Order of two Bloch levels at M in a hexagonal lattice with space group P31m

A particle in the infinite continuum has H = −∇² + V, with

V = 0.2 C₁ + 0.05 C₂ − 0.05 C₃
C₁ = sin z
C₂ = cos x + cos y + cos(x − y)
C₃ = cos(2x − y + z) + cos(x − 2y − z) + cos(x + y − z)

The coordinates are the phases bᵢ·r of the cell's reciprocal basis, so ∇² = ∂x² + ∂x∂y + ∂y² + 0.25∂z², with energies in units of ħ²b₁²/2m. Reciprocal vectors G = (h, j, l) have integer entries, and |G|² = h² + hj + j² + 0.25l².

At Bloch vector k = (1/2, 0, 0), sector A is even under (x, y, z) → (−x, −x + y, z). Sector B is odd under (−x, −x + y, z). Bound their lowest levels, E_A and E_B, and Δ = E_B − E_A.

Bounds are rounded outwards (lower ones down, upper ones up), and each term in a sum's upper bound is rounded up. Percentages and bounds on Δ come from the printed numbers.

Term by term V ≥ −(0.2×1 + 0.05×3 + 0.05×3) = −0.5, and subdividing the cell proves V ≥ v = −0.35.

Sector A has symmetrized waves of kinetic energy 0.25, 0.5, 0.5, …, of which eight are needed.

function | kinetic energy t | mean square
f₁ = cos(x/2) | 0.25 | 1/2
f₂ = cos(x/2) sin z | 0.5 | 1/4
f₃ = cos(x/2 − y) | 0.75 | 1/2
f₄ = cos(3x/2 − y) + cos(x/2 + y) | 1.75 | 1
f₅ = cos(3x/2 − y + z) + cos(x/2 + y − z) | 2 | 1
f₆ = cos(3x/2) | 2.25 | 1/2
f₇ = cos(3x/2 − 2y − z) + cos(x/2 − 2y − z) | 3.5 | 1
f₈ = cos(5x/2 − y + z) + cos(3x/2 + y − z) | 5 | 1

C₁f₁ = f₂
C₂f₁ = (1/2) f₁ + f₃ + (1/2) f₄ + (1/2) f₆
C₃f₁ = (1/2) f₅ + (1/2) f₇ + (1/2) f₈
Vf₁ = 0.025 f₁ + 0.2 f₂ + 0.05 f₃ + 0.025 f₄ − 0.025 f₅ + 0.025 f₆ − 0.025 f₇ − 0.025 f₈

So f₁ has energy θ = 0.25 + 0.025 = 0.275, and squared couplings (after normalization) w₂ = 0.2²/2 = 0.02, w₃ = 0.05² = 0.0025, w₄ = 0.025²×2 = 0.00125, w₅ = 0.025²×2 = 0.00125, w₆ = 0.025² = 0.000625, w₇ = 0.025²×2 = 0.00125 and w₈ = 0.025²×2 = 0.00125. W = V − v is nonnegative with mean 0.375 in f₁, so Cauchy–Schwarz gives W ≥ |Wf₁⟩⟨Wf₁|/⟨f₁, Wf₁⟩ (Aronszajn). This rank-one term lifts the lowest level of −∇² + v from −0.1 to at least E, for any E between that and the next level, 0.15, at which Σ w/(t + v − E) ≤ 0.375²/(E + 0.1) − 0.375. At E = 0.09 the left side is 0.02/0.06 + 0.0025/0.31 + 0.00125/1.31 + 0.00125/1.56 + 0.000625/1.81 + 0.00125/3.06 + 0.00125/4.56 ≤ 0.334 + 0.009 + 0.001 + 0.001 + 0.001 + 0.001 + 0.001 = 0.348 and the right is at least 0.365, so E_A ≥ 0.09. V averages 0.025 in f₂, so f₁ + u f₂ has energy (0.275 + 0.2 u + 0.2625 u²)/(1 + 0.5 u²), and u = −0.64 gives E_A ≤ 0.22.

Sector B starts at t = 0.25, 0.5, 0.5, …, of which seven are needed.

function | t | mean square
g₁ = sin(x/2) | 0.25 | 1/2
g₂ = sin(x/2) sin z | 0.5 | 1/4
g₃ = sin(3x/2 − y) + sin(x/2 + y) | 1.75 | 1
g₄ = sin(3x/2 − y + z) + sin(x/2 + y − z) | 2 | 1
g₅ = sin(3x/2) | 2.25 | 1/2
g₆ = sin(3x/2 − 2y − z) − sin(x/2 − 2y − z) | 3.5 | 1
g₇ = sin(5x/2 − y + z) + sin(3x/2 + y − z) | 5 | 1

C₁g₁ = g₂
C₂g₁ = −(1/2) g₁ + (1/2) g₃ + (1/2) g₅
C₃g₁ = −(1/2) g₄ + (1/2) g₆ + (1/2) g₇
Vg₁ = −0.025 g₁ + 0.2 g₂ + 0.025 g₃ + 0.025 g₄ + 0.025 g₅ − 0.025 g₆ − 0.025 g₇

Here θ = 0.25 − 0.025 = 0.225, and w₂ = 0.2²/2 = 0.02, w₃ = 0.025²×2 = 0.00125, w₄ = 0.025²×2 = 0.00125, w₅ = 0.025² = 0.000625, w₆ = 0.025²×2 = 0.00125 and w₇ = 0.025²×2 = 0.00125. Now W has mean 0.325, and E = 0.07 lies between −0.1 and 0.15. The sum is 0.02/0.08 + 0.00125/1.33 + 0.00125/1.58 + 0.000625/1.83 + 0.00125/3.08 + 0.00125/4.58 ≤ 0.250 + 0.001 + 0.001 + 0.001 + 0.001 + 0.001 = 0.255, against 0.325²/0.17 − 0.325 ≥ 0.296, so E_B ≥ 0.07. V averages −0.025 in g₂, so g₁ + u g₂ has energy (0.225 + 0.2 u + 0.2375 u²)/(1 + 0.5 u²), and u = −0.64 gives E_B ≤ 0.17.

So far −0.15 ≤ Δ ≤ 0.08, which leaves the order open. Now let P project on a sector's n functions of least kinetic energy, listed above or not. Ritz's upper bound ignores the rest. Schur's lower bound keeps the couplings to them, but lowers V to −0.35 among them. Aronszajn's lowers W = V + 0.35 ≥ 0 to WP(PWP)⁻¹PW, and also bounds the second level, which Temple's inequality needs.

sector | n | Ritz (upper) | Schur | Aronszajn | Temple | (upper − best lower)/splitting | time
A | 1 | 0.28 | 0.05 | 0.09 | no bound | 423% | 2 ms
A | 3 | 0.212 | 0.194 | 0.195 | 0.159 | 38% | 3 ms
A | 9 | 0.2061 | 0.2008 | 0.2010 | 0.1815 | 11% | 3 ms
A | 21 | 0.2031 | 0.2019 | 0.2019 | 0.1922 | 2.7% | 4 ms
A | 52 | 0.20232 | 0.20204 | 0.20204 | 0.19823 | 0.62% | 9 ms
A | 117 | 0.20205954 | 0.20205910 | 0.20205910 | 0.20204778 | 0.00098% | 30 ms
B | 1 | 0.23 | 0.04 | 0.07 | no bound | 356% | 2 ms
B | 3 | 0.1613 | 0.1560 | 0.1563 | 0.1360 | 11% | 2 ms
B | 7 | 0.1590 | 0.1569 | 0.1569 | 0.1435 | 4.7% | 3 ms
B | 16 | 0.15788 | 0.15710 | 0.15711 | 0.14896 | 1.7% | 3 ms
B | 38 | 0.15743 | 0.15714 | 0.15714 | 0.15315 | 0.65% | 6 ms
B | 85 | 0.15715777 | 0.15715741 | 0.15715741 | 0.15714809 | 0.00080% | 17 ms

Hence −0.04490213 ≤ Δ ≤ −0.04490133, and B is lower. Among all the levels at this k (uncertified), E_A is band 2 and E_B is band 1.

First-order perturbation theory gives Δ = −0.05. Second order gives 0.275 − 0.02/0.25 − 0.0025/0.5 − 0.00125/1.5 − 0.00125/1.75 − 0.000625/2 − 0.00125/3.25 − 0.00125/4.75 ≈ 0.1875 for A, which is provably too low, by about 32% of |Δ|. For B it gives 0.225 − 0.02/0.25 − 0.00125/1.5 − 0.00125/1.75 − 0.000625/2 − 0.00125/3.25 − 0.00125/4.75 ≈ 0.1425, which is provably too low, by about 33% of |Δ|.

Against E_B ≈ 0.157157, at n = 7 the Ritz value, 0.158920, is 0.001763 too high and the Schur bound, 0.156909, is 0.000248 too low. The omitted part of the state has mean kinetic energy 2.5 and mean potential −0.08 (uncertified), where the bound assumes −0.35. Giving every omitted function the least of their kinetic energies, 2, makes the Schur bound 0.155833, which multiplies its error by 5.3. Using the floor −0.5 instead makes the Schur bound 0.156739, which multiplies its error by 1.7.